Density-matrix conditions for a C₁₁H₁₁ anion with one pentagon in the Hubbard model

The neutral parent is C₁₁H₁₁, with the SMILES [CH2]C(=C)C(=C)C=C1C=CC=C1. Its 11 carbons, numbered in that order, have one π orbital each, and the 11 bonds are 1–2–3, 4–5, 6–7–8–9–10–11, 2–4, 4–6 and 7–11. The Hamiltonian is H = −t Σ hᵢⱼ + U Σ nᵢ↑nᵢ↓, where hᵢⱼ = Σσ (c†ᵢσ cⱼσ + h.c.) hops along a bond. Here t = 1 and U = 6, so energies are in units of t.

We bound E₀, the lowest energy of this finite lattice model with 12 π electrons and any spin, by minimizing ⟨H⟩ under conditions that every two-electron density matrix obeys. The dual solutions are verified in interval arithmetic.

Bounds are rounded outwards (lower ones down, upper ones up). Gaps, gains and their percentages come from the printed numbers.

The Hückel levels are −2.224, −1.918, −1.153, −0.704, −0.618, 0, 0.162, 0.959, 1.618, 1.737 and 2.141, so 12 free electrons close a shell below a gap of 0.162. The best determinant found, which breaks spin symmetry with |n↑ − n↓| up to 0.95, gives E₀ ≤ 1.472 and a Lanczos vector of spin 0 over 213,444 determinants gives E₀ ≤ −0.128, a correlation energy of 1.600.

Averaged over spin rotations and the four permutations of the atoms that preserve H, the one- and two-electron density matrices have 1645 distinct entries, which fix ⟨H⟩ and are tied by ⟨Σnᵢ⟩ = 12 and ⟨c†c(Σnᵢ − 12)⟩ = 0. Condition D asks for ⟨A†A⟩ ≥ 0 for every combination A of products cc, which gives blocks of 66 singlet and 55 triplet pairs. Alone, it lets all 66 electron pairs take the ground state of two electrons with the one-body terms divided by 11. That energy is at least −0.3784 for a singlet and −0.3766 for a triplet, so E₀ ≥ 66×(−0.3784) = −24.9744. This puts 8.82 electrons in one orbital.

Q does the same for c†c†, and G for c†c less a constant, with 121 charge and 121 spin operators. T1 and T2 ask for ⟨A†A + AA†⟩ ≥ 0 with A made of ccc or of c†cc, in which three-electron terms cancel. Here their terms lie on at most two atoms or on one of the 14 connected triples. Symmetry splits the blocks further.

conditions | largest block | seconds | E₀ ≥ | gap/correlation energy
DQ | 40 | 2.8 | −3.936 | 238%
DG | 69 | 8.2 | −1.875 | 109%
DQG | 69 | 9.3 | −1.108 | 61%
DQG + T1 | 79 | 11 | −0.731 | 38%
DQG + T2 terms within a bond | 69 | 9.1 | −1.049 | 58%
DQG + T2 terms on any two atoms | 191 | 14 | −0.706 | 36%
DQG + T1 + T2 | 245 | 24 | −0.461 | 21%

The optima found violate the missing conditions by these lowest eigenvalues, for A with a unit vector of coefficients over distinct products of spin orbitals.

optimum | Q (singlet, triplet) | G (charge, spin) | T1 (spin ½, 3/2) | T2 (spin ½, 3/2)
D | −4.9, −4.9 | −25, −44 | −3.9, −2.2 | −20, −19
DQ | imposed | −0.71, −0.74 | −0.15, −0.079 | −0.75, −0.74
DG | −0.12, −0.045 | imposed | −0.096, −0.025 | −0.12, −0.068
DQG | imposed | imposed | −0.073, −0.029 | −0.081, −0.042
DQG + T1 | imposed | imposed | imposed | −0.039, −0.041

A most violated T2 operator at the DQG optimum has 1%, 67% and 32% of its weight on one, two and three atoms. Of the 0.647 that T1 and T2 gain together, T1 alone brings 58% and T2 within bonds 9%. Taking one block out of DQG lowers its unrounded bound by 0.701 for Q's singlets, 0.477 for G's spin block, 0.240 for D's singlets, 0.150 for G's charge block and 0.009 for Q's triplets, and by under 0.001 for D's triplets. Some of the uncertified optimal moments compare with the symmetry-averaged trial state's as follows.

moment | DQ | DQG | all five | trial state
⟨n₁⟩ | 1.071 | 1.062 | 1.032 | 1.004
⟨n₂⟩ | 1.084 | 1.095 | 1.053 | 1.011
⟨n₄⟩ | 1.081 | 1.101 | 1.088 | 1.045
⟨n₅⟩ | 1.068 | 1.058 | 1.049 | 1.017
⟨n₆⟩ | 1.077 | 1.091 | 1.094 | 1.077
⟨n₁↑n₁↓⟩ | 0.082 | 0.078 | 0.060 | 0.036
⟨n₂↑n₂↓⟩ | 0.109 | 0.140 | 0.122 | 0.084
⟨n₄↑n₄↓⟩ | 0.104 | 0.146 | 0.152 | 0.114
⟨n₅↑n₅↓⟩ | 0.082 | 0.077 | 0.074 | 0.046
⟨n₆↑n₆↓⟩ | 0.091 | 0.118 | 0.135 | 0.122
⟨h₁₂⟩ | 1.097 | 0.833 | 0.820 | 0.799
⟨h₂₄⟩ | 0.582 | 0.699 | 0.694 | 0.558
⟨h₄₅⟩ | 1.197 | 0.868 | 0.853 | 0.810
⟨h₄₆⟩ | 0.915 | 0.810 | 0.844 | 0.828
⟨h₆₇⟩ | 0.924 | 0.783 | 0.809 | 0.692
⟨S₁·S₂⟩ | −0.900 | −0.374 | −0.364 | −0.396
⟨S₂·S₄⟩ | −0.231 | −0.179 | −0.177 | −0.169
⟨S₄·S₅⟩ | −1.034 | −0.400 | −0.370 | −0.382
⟨S₄·S₆⟩ | −0.619 | −0.272 | −0.268 | −0.324
natural occupation 5 | 1.818 | 1.587 | 1.587 | 1.530
natural occupation 6 | 1.227 | 1.139 | 1.103 | 1.020
natural occupation 7 | 0.955 | 1.080 | 1.048 | 1.000
natural occupation 8 | 0.182 | 0.519 | 0.512 | 0.488

As U varies, the first three rungs give these lower bounds.

U | best determinant | trial spin | E₀ ≤ | DQ | DG | DQG | last gap/correlation energy
−4 | −28.789 | 0 | −30.139 | −184.925 | −30.687 | −30.570 | 32%
1 | −10.010 | 0 | −10.169 | −10.792 | −10.284 | −10.235 | 42%
2 | −7.079 | 0 | −7.633 | −9.115 | −7.961 | −7.844 | 38%
4 | −2.046 | 0 | −3.461 | −6.356 | −4.441 | −4.065 | 43%
8 | 4.250 | 0 | 2.713 | −1.670 | 0.180 | 1.451 | 82%
16 | 13.292 | 0 | 12.181 | 6.828 | 6.371 | 10.334 | 166%